Heat-bath dynamics of a lattice gas with excluded distances

Each site of an infinite chain is empty (0) or holds a particle (1). There may be no pair of particles at distance 2. A configuration's weight has a factor 1/4 for each particle and 1/2 for each pair of particles at distance 1. At rate 1 each site is redrawn given all the others. Bound the generator's gap Δ in equilibrium.

All bounds are rounded outwards (lower ones down, upper ones up). The percentage width comes from the printed bounds, as does the percentage after “at least”, which is rounded down.

Minus the generator is H = Σhᵢ, with projectors hᵢ = 1 − (conditional average over site i). In each context, with a dot for that site, the odds of 0:1 are
4:1 in 00·00
8:1 in 00·10 01·00
Elsewhere its value is forced.
The moves connect all fillings of 3 or more sites, so only constants are invariant.

Path coupling gives Δ ≥ κ if a one-site difference between two copies always heals faster, by κ, than it spreads. It spreads to a neighbour at the difference of that neighbour's two flip rates. The worst contexts, one for each net rate:
context | healing rate | spreading rates at offsets −2,−1,1,2 | net
0000·0011 | 1 | 1/5, 4/45, 0, 0 | 32/45
0001·0010 | 1 | 1/9, 4/45, 0, 1/9 | 31/45
0000·0001 | 1 | 1/5, 4/45, 4/45, 0 | 28/45
0000·0010 | 1 | 1/5, 4/45, 0, 1/9 | 3/5
0000·0000 | 1 | 1/5, 4/45, 4/45, 1/5 | 19/45
So Δ ≥ 19/45.

H² is H plus anticommutators, and only nearby ones can be negative. They obey {hᵢ,hⱼ} ≥ −c(hᵢ + hⱼ), with c the largest canonical correlation below 1 between the two sites, given the rest. The leading cases at each distance, one for each nonzero value:
context | joint weights | c²
00··00 | [[32,8], [8,1]] | 32²/(40·9·40·9) = 16/2025
00·0·00 | [[4,1], [1,0]] | 1²/(5·1·5·1) = 1/25
00·0·10 | [[8,1], [2,0]] | 2²/(9·2·10·1) = 1/45
00·1·00 | [[8,1], [1,0]] | 1²/(9·1·9·1) = 1/81
So c ≤ 4/45 and 1/5 at distances 1 and 2: H² ≥ (1 − 2Σc)H gives Δ ≥ 19/45.

The transfer matrix on 00, 01, 10, 11 is [[8,2,0,0], [0,0,8,1], [8,0,0,0], [0,0,8,0]]/8. From 32x⁴ − 32x³ − 8x − 1 = 0 its top eigenvalue is 1.194, with left vector (1, 0.2094, 0.1938, 0.02193) and right (1, 0.7752, 0.8377, 0.7017). Unrounded, these give P(000) = 0.625, P(001) = 0.121, P(010) = 0.110, P(011) = 0.0115, P(100) = 0.121, P(110) = 0.0115.

Upper bounds. A test function Σₓe^(ikx)uₓ gives Δ ≤ f/S, its Dirichlet form over its variance, per site. Below, [w] is 1 where the string w occurs and 0 elsewhere. For u = [0] at k = π/2, f sums probability × rate × |change|² over one direction of each move that contributes: (1→0)1 0.011482 × 8/9 × 1; 0(1→0)0 0.10966 × 4/5 × 1; 1(1→0) 0.011482 × 8/9 × 1. S is the Fourier sum of the covariances at all distances, and both come from unrounded values. The best few distinct bounds from each length of string, with k the best multiple of π/2 or π/3 for each u:
u | mean | covariance at distance 0, 1, … | k | S | f | Δ ≤
[0] | 0.867 | 0.115, −0.00611, −0.0176 | π/2 | 0.1563 | 0.1081 | 0.692
[00] | 0.746 | 0.189, 0.0682, −0.0332 | π/2 | 0.2696 | 0.1959 | 0.727
[01] | 0.121 | 0.106, −0.0147, −0.0147 | π/2 | 0.1407 | 0.1081 | 0.769
[001] | 0.121 | 0.106, −0.0147, −0.0147 | π/2 | 0.1407 | 0.1081 | 0.769
[010] | 0.110 | 0.0976, −0.0120, −0.0120 | 2π/3 | 0.1285 | 0.1081 | 0.842
[0010] | 0.110 | 0.0976, −0.0120, −0.0120, 0.00409 | 2π/3 | 0.1285 | 0.1081 | 0.842
Optimizing u on 3, 4, 5, 7, 9 sites (2, 3, 6, 15, 40 parameters, 0.05 s) gives Δ ≤ 0.6832, 0.6827, 0.68036, 0.68035, 0.68035 at k = 13π/24.

Lower bounds. Let εₘ be the least nonzero level of m consecutive terms with the worst fixed boundary. Terms more than 2 apart commute, so their products are ≥ 0, and ‖h‖ ≤ 1. Squaring the block and adding its translates, as Knabe did, then gives Δ ≥ (mεₘ − 2²)/(m − 2). Gosset and Mozgunov's weights j(m + 1 − j) on the terms give (275/252)(ε₉ − 123/275) at m = 9. A semidefinite program also finds a γ for which H² − γH splits into positive m-term pieces and positive distant products, so Δ ≥ γ.
m | largest matrix | εₘ ≥ | that boundary | Knabe | Gosset–Mozgunov | unknowns in the program | γ | seconds
3 | 6 | 0.8091 | 00…00 | none | none | 12 | 0.623 | 0.03
4 | 9 | 0.7745 | 00…00 | none | none | 43 | 0.632 | 0.05
5 | 15 | 0.7579 | 00…00 | none | none | 130 | 0.6771 | 0.08
6 | 25 | 0.7361 | 00…00 | 0.104 | none | 371 | 0.6786 | 0.1
7 | 40 | 0.7336 | 00…00 | 0.227 | 0.108 | 1020 | 0.68005 | 0.6
8 | 64 | 0.7183 | 00…00 | 0.291 | 0.212 | – | not run | 0.03
9 | 104 | 0.7183 | 00…01 | 0.3521 | 0.295 | – | not run | 0.05

So 0.68005 ≤ Δ ≤ 0.68035, a width of 0.044% of the upper bound. The level ε₉ exceeds Δ by at least 5.5%.